Ground-state bootstrap of coupled anharmonic modes

On the whole of ℝ³, with ħ = 1, H = ½(p_x² + p_y² + p_z²) + V and
  V = −0.5x² + 0.5x⁴ − 2y² + 0.5y⁴ + 2z² + 0.1z⁴ + 0.1x²y² − 0.5xyz² + 0.25yz.
Bound the ground energy E₀ on both sides.

Bounds, including derived ones, are rounded outwards (lower ones down, upper ones up). Widths, growth factors and percentages come from the printed numbers.

The ground state is invariant under (x, y, z) → (−x, −y, −z). The partial derivatives of V are
  V_x = 2x³ + 0.2xy² − 0.5yz² − x
  V_y = 0.2x²y − 0.5xz² + 2y³ − 4y + 0.25z
  V_z = −xyz + 0.4z³ + 0.25y + 4z
Stationarity, ⟨[H, O]⟩ = 0, gives
  O = xp_x: ⟨p_x²⟩ = 2⟨x⁴⟩ + 0.2⟨x²y²⟩ − 0.5⟨xyz²⟩ − ⟨x²⟩
  O = yp_y: ⟨p_y²⟩ = 0.2⟨x²y²⟩ − 0.5⟨xyz²⟩ + 2⟨y⁴⟩ − 4⟨y²⟩ + 0.25⟨yz⟩
  O = zp_z: ⟨p_z²⟩ = −⟨xyz²⟩ + 0.4⟨z⁴⟩ + 0.25⟨yz⟩ + 4⟨z²⟩
  O = xp_y − yp_x: −1.8⟨x³y⟩ − 0.5⟨x²z²⟩ + 1.8⟨xy³⟩ + 0.5⟨y²z²⟩ − 3⟨xy⟩ + 0.25⟨xz⟩ = 0
  O = xp_z − zp_x: −2⟨x³z⟩ − ⟨x²yz⟩ − 0.2⟨xy²z⟩ + 0.4⟨xz³⟩ + 0.5⟨yz³⟩ + 0.25⟨xy⟩ + 5⟨xz⟩ = 0
So E₀ = ⟨ε⟩, with ε = 1.5x⁴ + 0.3x²y² − 1.5xyz² + 1.5y⁴ + 0.3z⁴ − x² − 4y² + 0.5yz + 4z².

Every state has ⟨O†O⟩ ≥ 0, and the ground state also has ⟨O†[H, O]⟩ ≥ 0, as O cannot lower its energy. For O = ∂_x + W, with a polynomial W, these are ⟨P⟩ ≥ 0 and ⟨N⟩ ≥ 0, where
  P = xV_x + W² − W_x, N = ½V_xx − 2WV_x + 0.5|∇W|², and likewise in the other variables.

From below:
  O = ∂_x + 0.7x: P₁ = 2x⁴ + 0.2x²y² − 0.5xyz² − 0.51x² − 0.7
  O = ∂_y + 0.3y + 0.1z: P₂ = 0.2x²y² − 0.5xyz² + 2y⁴ − 3.91y² + 0.31yz + 0.01z² − 0.3
  O = ∂_z + 0.1y + 1.7z: P₃ = −xyz² + 0.4z⁴ + 0.01y² + 0.59yz + 6.89z² − 1.7
  ε − 0.5P₁ − 0.5P₂ − 0.5P₃ = 0.5x⁴ + 0.1x²y² − 0.5xyz² + 0.5y⁴ + 0.1z⁴ − 0.745x² − 2.05y² + 0.05yz + 0.55z² + 1.35
This equals −1 + vᵀGv, where the positive pivots of G's Gaussian elimination show that it is a sum of squares:
  v = (z², yz, y², xz, x², 1), G = [0.1, 0, −0.09, 0, −0.2, 0.275; 0, 0.18, 0, −0.25, 0, 0.025; −0.09, 0, 0.5, 0, 0.05, −1.025; 0, −0.25, 0, 0.4, 0, 0; −0.2, 0, 0.05, 0, 0.5, −0.3725; 0.275, 0.025, −1.025, 0, −0.3725, 2.35], pivots ≈ 0.10, 0.18, 0.42, 0.053, 0.060, 0.057
Hence E₀ ≥ −1.

From above:
  O = ∂_x + 2.3x: N₄ = −9.2x⁴ − 0.92x²y² + 2.3xyz² + 7.6x² + 0.1y² + 2.145
  O = ∂_y + 1.3y: N₅ = −0.52x²y² + 1.3xyz² − 5.2y⁴ + 0.1x² + 13.4y² − 0.65yz − 1.155
  O = ∂_z + 2.1z: N₆ = 4.2xyz² − 1.68z⁴ − 0.5xy − 1.05yz − 16.2z² + 4.205
  −ε − 0.2N₄ − 0.31N₅ − 0.26N₆ = 0.34x⁴ + 0.0452x²y² − 0.455xyz² + 0.112y⁴ + 0.1368z⁴ − 0.551x² + 0.13xy − 0.174y² − 0.0255yz + 0.212z² − 1.16425
This equals −1.56 + vᵀGv:
  v = (z², yz, y², xz, xy, x², 1), G = [0.1368, 0, −0.069, 0, −0.058, −0.11, 0.106; 0, 0.138, 0, −0.1695, −0.002, 0.006, −0.01275; −0.069, 0, 0.112, 0.002, 0, −0.016, −0.087; 0, −0.1695, 0.002, 0.22, −0.006, 0, 0; −0.058, −0.002, 0, −0.006, 0.0772, 0, 0.065; −0.11, 0.006, −0.016, 0, 0, 0.34, −0.2755; 0.106, −0.01275, −0.087, 0, 0.065, −0.2755, 0.39575], pivots ≈ 0.14, 0.14, 0.077, 0.012, 0.036, 0.053, 0.028
Hence E₀ ≤ 1.56.

Give weight 1 to x, y and z and weight 2 to each momentum. Both conditions, for all O up to a total weight, and stationarity, for products of two such O, form a semidefinite program in the moments. Its least and greatest ⟨H⟩ bound E₀, and its duals are checked exactly. The width between the bounds is relative to the zero-point energy, E₀ − min V ≈ 2.60.

constraints | free moments | lower | upper | width | seconds
⟨V⟩ with position moments only | 21 | −2.0646 | none | — | 0.02
weight 2, without ⟨O†[H, O]⟩ ≥ 0 | 18 | −0.90 | none | — | 0.03
weight 2 (13 operators) | 18 | −0.90 | 1.36 | 0.87 | 0.04
weight 3 (32 operators) | 52 | 0.41 | 0.97 | 0.22 | 0.2
weight 4 (71 operators) | 109 | 0.5291 | 0.69 | 0.062 | 3
weight 5 (140 operators) | 225 | 0.53266 | 0.556 | 0.0090 | 53

Trial states give E₀ ≤ 0.551 (Hartree product) and E₀ ≤ 0.53280 (34 oscillator states a variable).

With constraints left out at weight 4, each bound's distance from the opposite end of the best interval, [0.53266, 0.53280], grows by the factor in brackets:

restriction | lower | upper
momenta appear in no product | 0.24 (×79) | 1.23 (×4.4)
⟨O†O⟩ only to weight 3 | 0.41 (×33) | 0.72 (×1.2)
no O of weight 4 acts on x | 0.522 (×2.9) | 0.73 (×1.3)
no O of weight 4 acts on y | 0.41 (×33) | 0.93 (×2.5)
no O of weight 4 acts on z | 0.5264 (×1.7) | 0.70 (×1.1)

The same constraints bound other means. The further columns are uncertified.

mean of | certified at weight 4 | a loose optimum at weight 2, without ⟨O†[H, O]⟩ ≥ 0 | Hartree product state
x² | [0.4246, 0.4337] | 0.68 | 0.42
y² | [1.09, 1.56] | 2.02 | 1.33
z² | [0.2479, 0.2525] | 0.30 | 0.24
xy | [0.067, 0.127] | 0.020 | 0 within 10⁻⁴
yz | [−0.089, −0.055] | −0.12 | 0 within 10⁻⁴
xz | [−0.0132, −0.0072] | −0.013 | 0 within 10⁻⁴
x⁴ | [0.473, 0.487] | 0.48 | 0.46
p_x² | [0.614, 0.632] | 0.37 | 0.62

The variance of x is at least 0.424, so the dipole sum rule makes its polarizability at least 4 × 0.424² ≥ 0.719. A Gaussian with variances 0.39, 0.22 and 0.24, centred at (−0.09, −1.1, 0.07), gives E₀ ≤ 0.725, above the best upper bound by 7.4% of the zero-point energy. The harmonic approximation min V + ½Σω, with min V ≈ −2.065 and ω ≈ 1.11, 1.79, 2.82, gives 0.795, which is provably too high.